Extended Bose–Hubbard model on the chain at filling 1/2

Each site of the infinite chain holds any number of bosons, n = b†b. A site has 2 neighbours.
H = −Σ_⟨ij⟩ K_ij + (3/2) Σ_⟨ij⟩ n_i n_j + Σ u_i, with K_ij = b_i†b_j + h.c. and u = (3/2)n(n − 1).
Bound e, the lowest energy per site at mean density ⟨n⟩ = 1/2.

Bounds and percentage ranges are rounded outwards (lower ends down, upper ends up). Gaps and other percentages come from the printed numbers.

Anderson's bound writes H as a sum of overlapping cluster Hamiltonians h, each at least its lowest level. Single bonds need no chemical potential here. Each h conserves N = Σ n, so small N can be diagonalized (levels at or near the minimum are rounded down, to certified floors). For the tail of large N, h is bounded by a sum of one-site floors, since ±K_ij ≤ n_i + n_j, and n_i n_j ≥ 0.
A bond has h = −K₁₂ + (3/2)n₁n₂ + ½(u₁ + u₂). On |1, 1⟩, |2, 0⟩ (symmetrized) it is [3/2, −2; −2, 3/2]. For N = 0…3 the lowest levels are 0, −1.0001, −0.5, 1.5. For whole n the floor is 0.75n² − 1.75n ≥ 0.6n − 1.7 on each end, so h ≥ 0.6N − 3.4, which is at least −1 from N = 4 on. So e ≥ −1.0001 ≥ −1.001.

For the star of bonds around a site, let h be 0.6u + 0.07n at the centre, plus the mean of 0.4u + 0.02n − K + 1.5n n_centre over its 2 neighbours. For N = 0…6 the lowest levels are 0, −0.6678, −0.6682, −0.271, 0.456, 1.512, 2.858. For whole n the floor is 0.9n² − 1.83n ≥ 0.7n − 1.63 on the centre and 0.3n² − 0.79n ≥ 0.7n − 1.78 on each of 2 tips, so h ≥ 0.7N − 5.19, which is at least −0.29 from N = 7 on. The stars add up to H with u replaced by u + 0.09n, so e ≥ −0.045 − 0.6682 ≥ −0.714.

Trial states bound e from above. The best Gutzwiller product of one-site states that was found has probabilities P(0), P(1), … ≈ 0.547, 0.407, 0.044, 0.002, <0.001, … with |⟨b⟩| = 0.68. From its unrounded amplitudes, on-site energy 0.1459, neighbours' interaction 0.375 and hopping −0.9137 give e ≤ −0.392. Products of clusters of 2 sites, holding 1/2 of the bonds, give −0.484. Matrix-product states of bond dimension 2, 4, 8 and 12 give −0.594, −0.612, −0.614 and −0.615.

In the table, a cluster's bonds first have equal weights within a class, each with its share of its ends. Then each u, n, K_ij and n_i n_j gets its own weight. The chemical potential is optimized for every entry. Sectors up to the listed N are certified one by one, on symmetric states, which hold the lowest level by Perron–Frobenius. An asterisk means that the tail's floor is reached, so a higher N could do better. Gaps from the reweighted bounds to −0.615 are relative to T = 0.898, the size of the hopping energy in the matrix-product state.
clusters | sites | N ≤ | states in the largest sector | e ≥ (equal) | e ≥ (reweighted) | gap | seconds
bonds | 2 | 24 | 13 | −1.001 | −1.001 | 43% | 0.09
stars | 3 | 7 | 20 | −0.716 | −0.713 | 11% | 0.08
4 consecutive sites | 4 | 13 | 280 | −0.732 | −0.694* | 8.8% | 0.6
5 consecutive sites | 5 | 12 | 924 | −0.675 | −0.655 | 4.5% | 1
6 consecutive sites | 6 | 25 | 71253 | −0.683 | −0.650 | 3.9% | 69
7 consecutive sites | 7 | 21 | 148148 | −0.658 | −0.637 | 2.4% | 99
8 consecutive sites | 8 | 15 | 85272 | −0.664* | −0.641* | 2.9% | 20

Once averaged over the lattice's symmetries, a state has the same ⟨n⟩, ⟨u⟩ and ⟨K⟩ throughout each class, and reweighting exploits that. The optimum of the equally weighted 7 consecutive sites has these uncertified averages:
part | averages | its best share of the class's u or K
α: 2 sites of degree 1 | ⟨n⟩ = 0.51, ⟨u⟩ = 0.059 | 0.04
β: 2 sites of degree 2 | ⟨n⟩ = 0.52, ⟨u⟩ = 0.106 | 0.23
γ: 2 sites of degree 2 | ⟨n⟩ = 0.47, ⟨u⟩ = 0.088 | 0.46
δ: 1 site of degree 2 | ⟨n⟩ = 0.51, ⟨u⟩ = 0.093 | 0.27
2 bonds α–β | ⟨K⟩ = 1.00 | 0.13
2 bonds β–γ | ⟨K⟩ = 0.86 | 0.36
2 bonds γ–δ | ⟨K⟩ = 0.88 | 0.51
After reweighting, ⟨u⟩ = 0.094 on sites and ⟨K⟩ = 0.91 on bonds. Leaving the weights of n, of u or of the bonds unoptimized gives −0.637, −0.644 or −0.654. With all weights free, also making equivalent sites agree on every P(n) up to n = 4 adds nothing visible. At the reweighted optimum (−0.637) the 7-site cluster has N = 3 and 4 with weights 0.50 and 0.50, and P(n) ≈ 0.531, 0.438, 0.031, <0.001, … on a site of degree 2, against 0.532, 0.436, 0.032, <0.001, … in the matrix-product state. Thus −0.637 ≤ e ≤ −0.615, and the Gutzwiller bound is too high by 24% to 28% of T.

With the hopping scaled by s, using reweighted 5 consecutive sites:
s | e ≥ | Gutzwiller e ≤ | its largest |⟨b⟩|
1/4 | −0.055 | 0.001 | <0.01
1/2 | −0.219 | 0.001 | 0.02
3/4 | −0.429 | −0.168 | 0.66
5/4 | −0.888 (limited by the tail) | −0.624 | 0.68
3/2 | −1.125 | −0.860 | 0.69
2 | −1.606 | −1.340 | 0.70
As e is concave in s, the true hopping energy at s = 1 is at least (−1.606 + 0.615)/1 = −0.991 and at most (−0.615 + 0.219)/0.5 = −0.792.